Weighted Anderson clusters for a spin-(1, 3/2) Heisenberg strip with two sites and one square per cell

Each cell n ∈ ℤ has spins aₙ and bₙ of lengths 1 and 3/2 (ħ = 1), and

H = Σₙ [aₙ·bₙ + bₙ·aₙ₊₂ + aₙ·aₙ₊₁].

Bound the ground-state energy per cell, e, by sharing each coupling among its copies in a finite cluster, equally and then optimally.

Gaps and percentage ranges come from the printed, rounded bounds, and the ranges are rounded outwards (lower ends down, upper ends up). A tiny safety margin can put a bound just below a level that is a round number.

If the translates of K add up to H, then e is at least K's lowest level. All bounds are verified and rounded outwards. On the consecutive sites b₁, a₂, b₂, a₃ (written b₁…a₃), equal shares give

K = a₂·b₂ + b₁·a₃ + a₂·a₃.

For total spin 0, with b₁ + a₂ of length ½, 3/2 or 5/2, the matrix is [[4/3, 5√2/6, 0], [5√2/6, −26/15, 3√6/10], [0, 3√6/10, −28/5]]. The lowest sectors of K begin at −2 − √14 ≈ −5.742 for total spin 0 (3 multiplets), −5.504 for 1 (7), −4.700 for 2 (8) and −2.917 for 3 (6). So e ≥ −5.742.

On b₁…b₃, equal shares give

K = (1/2) (a₂·b₂ + a₃·b₃) + b₁·a₃ + a₂·a₃.

The lowest sectors of K begin at −4.531 for total spin ½ (15 multiplets), −5.1651 for 3/2 (24), −4.928 for 5/2 (24) and −4.450 for 7/2 (18). So e ≥ −5.166.

The lowest multiplet has ⟨a₂·b₂⟩ = −2.21 and ⟨a₃·b₃⟩ = −1.59. To first order, moving part of a positive coupling to a copy with a higher mean raises the level. Optimizing and rounding gives

K = a₃·b₃ + b₁·a₃ + a₂·a₃.

The lowest sectors of K begin at −5.00000 for total spin 3/2, −5 for 5/2, −5 for 7/2 and −5 for 9/2. So e ≥ −5.00001. These shares leave b₂ out altogether. This cluster's −5 in the table below was confirmed in exact arithmetic.

Matrix-product states of bond dimension χ give e ≤ −4.361 (χ = 2), −4.648 (χ = 4), −4.688 (χ = 8), −4.703 (χ = 16), −4.708 (χ = 32) and −4.709 (χ = 48). For 7 of the 9 clusters tried, picked by their results, the table has the lower bound with equal shares, that level's total spin, and the bound with optimized shares. A gap is the distance to −4.709 as a fraction of |e| ≈ 4.709.

cluster | spins | states | equal shares | total spin | gap | optimized | gap | time
b₁…a₃ | 4 | 144 | −5.742 | 0 | 22% | −5.742 | 22% | 0.02 s
b₁…b₃ | 5 | 576 | −5.166 | 3/2 | 9.7% | −5 | 6.2% | 0.05 s
b₁…a₄ | 6 | 1728 | −5.054 | 5/2 | 7.3% | −4.872 | 3.5% | 0.2 s
a₁…a₄ | 7 | 5184 | −5.123 | 3/2 | 8.8% | −4.865 | 3.3% | 0.5 s
b₁…b₄ | 7 | 6912 | −4.958 | 1 | 5.3% | −4.867 | 3.4% | 0.3 s
a₁…b₄ | 8 | 20736 | −5.027 | 0 | 6.8% | −4.860 | 3.2% | 3 s
b₁…a₅ | 8 | 20736 | −5.006 | 0 | 6.3% | −4.865 | 3.3% | 3 s

So −4.860 ≤ e ≤ −4.709. The lower bound comes from the row a₁…b₄, by a separate certificate that is not printed. On b₁…a₄ optimizing gains 0.182. With the rest kept equal, reweighting aₙ·bₙ alone recovers 23% of the unrounded gain; bₙ·aₙ₊₂ alone, 23%; aₙ·aₙ₊₁ alone, under 0.1% (separate gains need not add up).

On a₁…b₄, the rounded shares below, listed from left to right, prove e ≥ −4.861. This cluster's −4.860 in the table above uses the shares before rounding. At the optimum, some state of the lowest level gives all copies of a term one mean. The means are uncertified.

term | copies' means at equal shares | new shares | common mean at the optimum | trial state
aₙ·bₙ | −2.04, −1.87, −1.69, −1.75 | 0.04, 0, 0.87, 0.09 | −1.894 | −1.835
bₙ·aₙ₊₂ | −2.01, −2.10 | 0.91, 0.09 | −1.907 | −1.835
aₙ·aₙ₊₁ | −1.32, −1.10, −0.98 | −0.05, 0.49, 0.56 | −1.059 | −1.040

The classical energy is −4, so fluctuations deepen it by 17.7 to 21.5%. Linear spin-wave theory gives −4.6836, above [−4.860, −4.709].

With coupling J on aₙ·aₙ₊₁, the cluster b₁…b₃ has these rounded best shares. The upper bounds use χ ≤ 16.

J | equal-share bound | shares of aₙ·bₙ | e ≥ | e ≤
0.25 | −4.451 | 0, 1 | −4.192 | −4.010
0.5 | −4.642 | 0, 1 | −4.428 | −4.217
1.5 | −5.804 | 0, 1 | −5.665 | −5.245
2 | −6.514 | 0, 1 | −6.391 | −5.819